Choosing moments to bound the energy of a six-site cluster with 14 bonds in the attractive Hubbard model

The six sites have one orbital each, and the 14 bonds are 1–2–3–4–5–6, 1–3, 1–5, 1–6, 2–4, 2–5, 2–6, 3–5, 3–6 and 4–6. The Hamiltonian is H = −t Σ hᵢⱼ + U Σ nᵢ↑nᵢ↓, where hᵢⱼ = Σσ (c†ᵢσ cⱼσ + h.c.) hops along a bond. Here t = 1 and U = −4, so energies are in units of t.

E₀ is the lowest energy of this finite lattice model with four electrons. Which of 10 families of constraints raise a lower bound on it most?

Bounds are rounded outwards (lower ones down, upper ones up). Unless stated otherwise, gaps and percentages come from the printed numbers.

The one-electron levels are −4.702, 0, 1 (three times) and 1.702, so four free electrons close a shell below a gap of 1.000, at a total of −9.40. With the interaction, the best determinant found gives E₀ ≤ −13.4367, and a numerical eigenvector of spin 0 over 225 determinants gives E₀ ≤ −13.9683. Their difference, 0.5316, serves as the correlation energy.

A ground state makes the matrix ⟨A†B⟩ positive semidefinite for A, B in any list of operators, and has ⟨A†(Σnᵢ − 4)⟩ = 0, so the least ⟨H⟩ under these conditions is a lower bound. The first list has 1, cᵢσ, nᵢ, nᵢ↑nᵢ↓, cᵢ↑cᵢ↓, the spins Sᵢ and their adjoints. Averaging over spin rotations and the 48 permutations of the sites that preserve H leaves 23 unknown moments, and the bound is −17.4032, which up to rounding is the free value plus U for two pairs. No state has the optimal moments found. They make site 2 empty, single and double with probabilities p₀ = 0.816, p₁ = 0.000 and p₂ = 0.184, for which Cauchy–Schwarz limits √(⟨h₁₂⟩² + ⟨h₂₃⟩² + ⟨h₂₄⟩² + ⟨h₂₅⟩² + ⟨h₂₆⟩²) to √(8p₁)(√p₀ + √p₂) = 0.00, yet they have √(0.625² + 0.734² + 0.625² + 0.734² + 0.734²) = 1.55.

At site 1 the equations of motion are
  [c₁↑, H] = −c₂↑ − c₃↑ − c₅↑ − c₆↑ − 4n₁↓c₁↑,
  [n₁↓c₁↑, H] = −4n₁↓c₁↑ − (n₁↓c₂↑ − S⁻₁c₂↓ + c†₂↓c₁↑c₁↓) − (n₁↓c₃↑ − S⁻₁c₃↓ + c†₃↓c₁↑c₁↓) − (n₁↓c₅↑ − S⁻₁c₅↓ + c†₅↓c₁↑c₁↓) − (n₁↓c₆↑ − S⁻₁c₆↓ + c†₆↓c₁↑c₁↓).
They suggest some of these 10 candidates, each taken together with adjoints, spin-rotated images and i ↔ j:
- Hubbard operators: nᵢ↓cᵢ↑ on the 6 sites
- bond hops: c†ᵢσ cⱼσ′ on the 14 bonds
- bond pairs: cᵢσ cⱼσ′ on the 14 bonds
- charge-dressed electrons: nᵢcⱼ↑ on the 14 bonds
- pair-dressed holes: c†ⱼ↓cᵢ↑cᵢ↓ on the 14 bonds
- spin twists: Sᵢ×Sⱼ on the 14 bonds
- distant pair dressings: c†ₖ↓cᵢ↑cᵢ↓ on the one pair i, k two bonds apart
- three-site operators: the spin-½ parts of c†cc, one factor per site, on the 20 connected triples
- two-site density matrices: ρ ⪰ 0 on the 14 bonds
- stationarity conditions: ⟨[H, A†B]⟩ = 0, true of any eigenstate, for A and B of the form cᵢ↑ or nᵢ↓cᵢ↑

Each round tries every candidate left. The table gives the share of the remaining gap that it closes, and the best is kept. A row ends when its family is kept. We stop after four rounds. Figures for sets whose bounds aren't printed use unrounded values.

candidate | round 1 | round 2 | round 3 | round 4
Hubbard operators | 89% | 33% | 69% | 90%
bond hops | 93%
bond pairs | 33% | 43% | 17% | 0%
charge-dressed electrons | 54% | 47% | 69%
pair-dressed holes | 0% | 49% | 45% | 45%
spin twists | 0% | 0% | 0% | 5%
distant pair dressings | 0% | 0% | 5% | 9%
three-site operators | 11% | 72%
two-site density matrices | 60% | 4% | 0% | 1%
stationarity conditions | 0% | 0.1% | 0.4% | 23%

round | added | moments | largest block | seconds for the kept set | E₀ ≥ | gap/correlation energy
1 | bond hops | 49 | 9 | 0.07 | −14.2020 | 44%
2 | three-site operators | 117 | 20 | 0.3 | −14.0333 | 12%
3 | charge-dressed electrons | 150 | 25 | 0.7 | −13.9883 | 3.8%
4 | Hubbard operators | 152 | 26 | 0.4 | −13.9704 | 0.40%

The pair-dressed holes work together with the bond hops: they raise the bound by under 0.001 in round 1, but by 0.115 in round 2. Once the bond hops are in, the gain from Hubbard operators falls from 3.049 to 0.077. Leaving one family out of the final set multiplies its gap by 1.69 (bond hops), 33 (three-site operators), 10 (charge-dressed electrons) and 9.5 (Hubbard operators).

Here are some uncertified moments of the optima found, beside the symmetry-averaged trial state's.

moment | round 1 | round 2 | round 4 | trial state
⟨n₁⟩ | 1.202 | 1.242 | 1.307 | 1.309
⟨n₂⟩ | 0.399 | 0.379 | 0.346 | 0.346
⟨n₁↑n₁↓⟩ | 0.492 | 0.511 | 0.539 | 0.539
⟨n₂↑n₂↓⟩ | 0.103 | 0.085 | 0.062 | 0.061
⟨h₁₂⟩ | 0.610 | 0.602 | 0.605 | 0.606
⟨h₂₃⟩ | 0.622 | 0.627 | 0.638 | 0.639

The mean occupations per one-electron orbital, each rounded on its own, are:

level | round 1 | round 2 | round 4 | trial state
−4.702 | 1.934 | 1.924 | 1.935 | 1.935
0.000 | 1.677 | 1.723 | 1.783 | 1.786
1.000 | 0.088 | 0.065 | 0.027 | 0.026
1.702 | 0.126 | 0.156 | 0.200 | 0.200

With the multipliers checked in interval arithmetic, the families kept give −13.9704 ≤ E₀ ≤ −13.9683. For other values of U, here is the bracket with the first list and Hubbard operators, and the share of it that one more family closes.

U | −8 | −2 | 1 | 2 | 4 | 8 | 16
E₀ ≤ | −19.898 | −11.497 | −8.533 | −7.808 | −7.035 | −6.321 | −5.627
E₀ ≥ | −20.573 | −11.635 | −8.610 | −8.234 | −7.880 | −7.436 | −6.794
bond hops | 60% | 64% | 73% | 29% | 32% | 43% | 46%
bond pairs | 0% | 0% | 69% | 29% | 28% | 34% | 32%
charge-dressed electrons | 79% | 82% | 81% | 32% | 28% | 32% | 32%
pair-dressed holes | 3% | 33% | 8% | 1% | 2% | 3% | 3%
spin twists | 0% | 0% | 0% | 0% | 0% | 0% | 0%
distant pair dressings | 8% | 27% | 22% | 13% | 9% | 13% | 15%
three-site operators | 16% | 95% | 80% | 18% | 15% | 21% | 24%
two-site density matrices | 30% | 14% | 32% | 24% | 32% | 44% | 48%
stationarity conditions | <0.1% | 0% | 1% | 0.1% | 0.4% | 0.1% | 0.1%